Onsager's bound for 28 ions in an anisotropic harmonic trap

28 classical point ions move in three dimensions: 20 of kind A (charge q = 1) and 8 of kind B (charge q = 13). A pair at distance r has the energy qq′/r, and the trap gives each particle q(x² + y² + 16z²)/2. Enclose the lowest energy E₀.

Bounds are rounded outwards (lower ones down, upper ones up), and the balanced spring constants down. Gaps come from the printed bounds.

Onsager's idea is to smear each charge over a ball of radius a. By Newton's theorem that can only lower the repulsions, and it adds the self-energy 3q²/(5a). The result is a charged fluid, whose energy is convex in its density, so it can't lie below the fluid's equilibrium.

The fluid. A uniform ellipsoid with charge Q = 124 cancels the trap if its semi-axes have the product 3Q/18 = 62/3 and its depolarizing factors are 1/18, 1/18 and 8/9. The semi-axes X, Y, Z = 6.42854, 6.42854, 0.50009 balance spring constants of 0.99999, 0.99999, 15.99989, just below the true ones, which keeps the bound valid. Its energy is 0.9Q² R_F(X², Y², Z²) = 13838.4 × 0.232940 ≈ 3223.5, with Carlson's elliptic integral.

Smearing also raises a particle's trap energy by (9/5)qa². The two costs are least at a³ = (1/6)q, when the ball has the fluid's density, and then total 0.9q²/a. The table uses the unrounded a.
kind | a | cost each | cost in all
A | 0.5503 | 1.63541 | 32.7
B | 1.294 | 117.54347 | 940.3
Subtracting 973.0 gives E₀ ≥ 2250.

The best of 300 numerical descents gives 2250 ≤ E₀ ≤ 2432. Smearing adds 36.04 to each of its second moments Σqx², which the table compares with the fluid's.
axis | fluid's edge | farthest particle | fluid's moment | crystal's | smeared crystal's
x | 6.43 | 5.33 | 1025 | 809.8 | 845.8
y | 6.43 | 5.29 | 1025 | 811.2 | 847.2
z | 0.50 | 0.00 | 6.202 | 0 | 36.04

No two balls overlap in it, so the whole gap is the smeared crystal's energy above the fluid's. Relative to the correlation energy, 791.5, by which the crystal undercuts the 3223.5 of the fluid, the gap is 23%. Other shapes, each at its best size, do no better:
smearing | lower bound | gap
hollow spheres | 2201 | 29%
Gaussian clouds | 2217 | 27%
balls of one radius, 1.226 | 2216 | 27%

By the virial theorem the trap holds a third of E₀, so in any ground state its energy is between 750 and 811.